Conserved strings in an Ising–XXZ model on two triangles that share a side

Each site has a spin ½ with Pauli matrices X, Y, Z, and a string is a product of these. Find the lowest eigenvalue E₀, and the next, of
  (a) H = Z₁Z₂ + Z₁Z₃ + Z₂Z₃ + Z₂Z₄ + Z₃Z₄ + 2X₁X₃ + 2Y₁Y₃ + 2X₂X₄ + 2Y₂Y₄
  (b) H = −Z₁Z₂ − Z₁Z₃ − Z₂Z₃ − Z₂Z₄ − Z₃Z₄ + 4X₂X₃ + 4Y₂Y₃
  (c) H = 4Z₁Z₂ + 4Z₁Z₃ + 4Z₂Z₃ + 4Z₂Z₄ + 4Z₃Z₄ + X₃X₄ + Y₃Y₄ + X₁X₂ + Y₁Y₂

Lower bounds are rounded down. Percentages come from the rounded numbers as printed.

(a) A sum Σ aP of mutually anticommuting strings squares to Σ a², so it is at least −√(Σ a²). Splitting the terms into such groups,
  Z₁Z₂ + 2X₁X₃ ≥ −√(1 + 4) = −√5
  Z₂Z₃ + 2Y₁Y₃ ≥ −√(1 + 4) = −√5
  Z₃Z₄ + 2Y₂Y₄ ≥ −√(1 + 4) = −√5
  Z₁Z₃ + 2X₂X₄ + Z₂Z₄ ≥ −4 (term by term)
and E₀ ≥ −4 − 3√5 ≥ −10.7083.

The independent strings q₁ = Z₁Z₃, q₂ = Z₂Z₄ and q₃ = X₁X₂X₃X₄ commute with each other and with every term, so each can be set to ±1. Since Z₂Z₃ = q₁·Z₁Z₂, Z₃Z₄ = q₁q₂·Z₁Z₂, Y₁Y₃ = −q₁·X₁X₃, X₂X₄ = q₃·X₁X₃, Y₂Y₄ = −q₂q₃·X₁X₃, Z₁Z₃ = q₁, Z₂Z₄ = q₂,
  H = q₁ + q₂ + (1 + q₁ + q₁q₂)Z₁Z₂ + (2 − 2q₁ + 2q₃ − 2q₂q₃)X₁X₃.
Here Z₁Z₂ and X₁X₃ anticommute. In a sector their sum is traceless, and gives a square root with either sign.

Each row is a sector. Its lowest level is the constant, if any, minus the length of each vector of coefficients.
q₁ q₂ q₃ | constant | coefficients of Z₁Z₂, X₁X₃ | lowest level
+ + + | 2 | (3, 0) | −1
+ + − | 2 | (3, 0) | −1
+ − + | 0 | (1, 4) | −√17 ≈ −4.123
+ − − | 0 | (1, −4) | −√17 ≈ −4.123
− + + | 0 | (−1, 4) | −√17 ≈ −4.123
− + − | 0 | (−1, 4) | −√17 ≈ −4.123
− − + | −2 | (1, 8) | −2 − √65 ≈ −10.062
− − − | −2 | (1, 0) | −3

Each choice of the q's and of the roots' signs holds one state. So E₀ = −2 − √65 ≈ −10.0623, with one state. The next level is −√17, and the gap is 2 − √17 + √65 ≈ 5.9392. The first bound was 6.4% too low.

(b) Grouping the terms,
  4X₂X₃ − Z₁Z₃ ≥ −√(16 + 1) = −√17
  4Y₂Y₃ − Z₃Z₄ ≥ −√(16 + 1) = −√17
  −Z₁Z₂ − Z₂Z₃ − Z₂Z₄ ≥ −3 (term by term)
and E₀ ≥ −3 − 2√17 ≥ −11.2463.

The independent strings q₁ = Z₂Z₃ and q₂ = Z₁Z₄ commute with each other and with every term, so each can be set to ±1. Since Z₁Z₃ = q₁·Z₁Z₂, Z₂Z₄ = q₂·Z₁Z₂, Z₃Z₄ = q₁q₂·Z₁Z₂, Y₂Y₃ = −q₁·X₂X₃, Z₂Z₃ = q₁,
  H = −q₁ + (−1 − q₁ − q₂ − q₁q₂)Z₁Z₂ + (4 − 4q₁)X₂X₃.
Here Z₁Z₂ and X₂X₃ anticommute. In a sector their sum is traceless, and gives a square root with either sign.

q₁ q₂ | constant | coefficients of Z₁Z₂, X₂X₃ | lowest level
+ + | −1 | (−4, 0) | −5
+ − | −1 | (0, 0) | −1
− + | 1 | (0, 8) | −7
− − | 1 | (0, 8) | −7

Each choice of the q's and of the roots' signs holds two states. So E₀ = −7, with four states. The next level is −5, and the gap is 2. The first bound was 61% too low.

(c) Grouping the terms,
  Y₁Y₂ + 4Z₂Z₃ ≥ −√(1 + 16) = −√17
  4Z₁Z₃ + X₃X₄ ≥ −√(16 + 1) = −√17
  4Z₂Z₄ + Y₃Y₄ ≥ −√(16 + 1) = −√17
  X₁X₂ + 4Z₁Z₂ + 4Z₃Z₄ ≥ −9 (term by term)
and E₀ ≥ −9 − 3√17 ≥ −21.3694.

The independent strings q₁ = Z₁Z₂, q₂ = Z₃Z₄ and q₃ = X₁X₂X₃X₄ commute with each other and with every term, so each can be set to ±1. Since Z₂Z₃ = q₁·Z₁Z₃, Z₂Z₄ = q₁q₂·Z₁Z₃, Y₃Y₄ = −q₂·X₃X₄, X₁X₂ = q₃·X₃X₄, Y₁Y₂ = −q₁q₃·X₃X₄, Z₁Z₂ = q₁, Z₃Z₄ = q₂,
  H = 4q₁ + 4q₂ + (4 + 4q₁ + 4q₁q₂)Z₁Z₃ + (1 − q₂ + q₃ − q₁q₃)X₃X₄.
Here Z₁Z₃ and X₃X₄ anticommute. In a sector their sum is traceless, and gives a square root with either sign.

q₁ q₂ q₃ | constant | coefficients of Z₁Z₃, X₃X₄ | lowest level
+ + + | 8 | (12, 0) | −4
+ + − | 8 | (12, 0) | −4
+ − + | 0 | (4, 2) | −2√5 ≈ −4.472
+ − − | 0 | (4, 2) | −2√5 ≈ −4.472
− + + | 0 | (−4, 2) | −2√5 ≈ −4.472
− + − | 0 | (−4, −2) | −2√5 ≈ −4.472
− − + | −8 | (4, 4) | −8 − 4√2 ≈ −13.657
− − − | −8 | (4, 0) | −12

Each choice of the q's and of the roots' signs holds one state. So E₀ = −8 − 4√2 ≈ −13.6569, with one state. The next level is −12, and the gap is −4 + 4√2 ≈ 1.6569. The first bound was 56% too low.